Two-sided bounds on the ionization energies of SbP

SbP has a bond of 2.20 Å, with z pointing from Sb to P. Ĥ is the Coulomb Hamiltonian of 10 electrons (28 more are frozen) in 8 orbitals: 7σ² 8σ² 9σ² 4π⁴ of Hartree–Fock (RHF) in def2-TZVP (whose core potential replaces a further 28 electrons, not counted in the labels), and the span of their 3 most occupied MP2 natural virtuals. Its rounded integrals define a finite-basis problem, not the continuum one. Energies are in eV, with totals counted from E(RHF) = −579.994 Eh. The Fock levels are 7σ −22.27, 8σ −15.77, 9σ −9.92, 4π −8.89, 5π 1.25 and 10σ 7.76. Percentages are uncertified weights of vectors in excitations i → a of the RHF determinant (only the largest are listed).

ψ is the lowest of 328 ¹A₁ states (in C₂v). Bound the vertical ionization energies I₁ ≤ I₂ ≤ …, counted within each symmetry, to ²B₂ and ²A₁ states of SbP⁺ in the same orbitals, with trial spaces of up to n + 1 holes and n particles (1h, 2h1p, …) and sharp floors under higher levels. Bounds are rounded outwards. Widths are taken from the printed bounds; other table entries, intermediate steps and diagnostics use unrounded values.

As exceptions, the intervals for I + ε and comparisons between bounds come from the printed numbers. In the tables, the Ritz value θ₁ is an upper bound, and so is rounded up.

A converged Temple bound fixes ψ's energy at −2.4645. Counted from there, Ritz values θ_j are upper bounds on I_j. Let W be the Gram matrix of their residuals, with W₁₁ = σ₁². Let β_m be level m + 1, rounded down after an untimed diagonalization and proved by a Cholesky factorization, so that I_(m+1) ≥ β_m. If θ_m < β_m, the eigenvalues of the m×m matrix θ_j δ_jk − W_jk/√((β_m − θ_j)(β_m − θ_k)) are lower bounds on I₁ to I_m (Lehmann; Temple for m = 1).

²B₂ has 588 states, beginning with 89% 4π hole, 92% 4π² → 5π, 94% 4π² → 5π and 81% 4π² → 5π, and β₁ = 12.33, β₂ = 13.12 and β₃ = 13.68. The bare 4π hole has θ = 8.892 + 2.464, and 12% of its variance is from 2h1p terms; its largest part is 28% 9σ 4π² → 5π 10σ. At 4h3p, θ₁ = 9.297, θ₂ = 12.370, W₁₁ = 3.502, W₂₂ = 1.248 and |W₁₂| = 0.05910. Temple gives I₁ ≥ 9.297 − 3.502/(12.33 − 9.297) ≈ 8.14. For m = 2 the diagonal is 9.297 − 3.502/3.823 = 8.38 and 12.370 − 1.248/0.750 = 10.71, and the coupling 0.05910/√(3.823×0.750) = 0.0349, so I₁ ≥ 8.38 and I₂ ≥ 10.70.
space | size | ms | θ₁ | σ₁ | I₁ ≥ (m = 1) | I₁ ≥ (m = 2) | I₁ ≥ (m = 3) | I₂ without β₁
1h | 1 | 0.6 | 11.36 | 6.96 | −38.43 | – | – | –
2h1p | 20 | 0.8 | 11.01 | 6.52 | −21.15 | – | – | ≤ 13.53
3h2p | 117 | 1 | 9.39 | 2.54 | 7.19 | −507 | – | [7.67, 13.09]
4h3p | 320 | 5 | 9.30 | 1.87 | 8.14 | 8.38 | 8.49 | [11.39, 12.38]
5h4p | 506 | 13 | 9.203 | 0.464 | 9.133 | 9.146 | 9.154 | [12.14, 12.35]
6h5p | 578 | 17 | 9.1980 | 0.120 | 9.1933 | 9.1942 | 9.1947 | [12.3347, 12.3358]
At 4h3p, m = 3 is 1.4 times as tight as Temple. At 3h2p, m = 2 is 230 times looser than Temple.

²A₁ has 616 states, beginning with 84% 9σ hole, 73% 9σ 4π → 5π, 91% 9σ 4π → 5π and 90% 9σ 4π → 5π, and β₁ = 12.08, β₂ = 13.41 and β₃ = 13.66. The bare 9σ hole has θ = 9.923 + 2.464, and 31% of its variance is from 2h1p terms; its largest part is 35% 9σ 4π² → 5π². At 3h2p, Temple gives I₁ ≥ 9.813 − 3.591²/(12.08 − 9.813) ≈ 4.12.
space | size | ms | θ₁ | σ₁ | I₁ ≥ (m = 1) | I₁ ≥ (m = 2) | I₁ ≥ (m = 3)
1h | 3 | 1 | 12.39 | 8.20 | – | – | –
2h1p | 26 | 0.8 | 11.33 | 6.23 | −40.02 | – | –
3h2p | 129 | 1 | 9.82 | 3.59 | 4.12 | −32.55 | –
4h3p | 334 | 5 | 9.56 | 2.02 | 7.93 | 8.31 | −6.20
5h4p | 528 | 14 | 9.45 | 0.996 | 9.06 | 9.19 | 9.20
6h5p | 602 | 19 | 9.424 | 0.233 | 9.402 | 9.409 | 9.410
At 6h5p, m = 3 is 1.6 times as tight as Temple. At 4h3p, m = 3 is 9.7 times looser than Temple.

The best bounds, including those from β, compare with Koopmans' theorem (ε is the Fock level, as rounded) as follows, for the distinct tabulated levels enclosed to within 2 eV:
state | largest part | I | width/I | Koopmans' −ε | I + ε
1 ²B₂ | 89% 4π hole | [9.1947, 9.1980] | 0.036% | 8.89 | [0.3047, 0.3080]
1 ²A₁ | 84% 9σ hole | [9.410, 9.424] | 0.15% | 9.92 | [−0.510, −0.496]
2 ²B₂ | 92% 4π² → 5π | [12.3347, 12.3358] | 0.0089% | – | –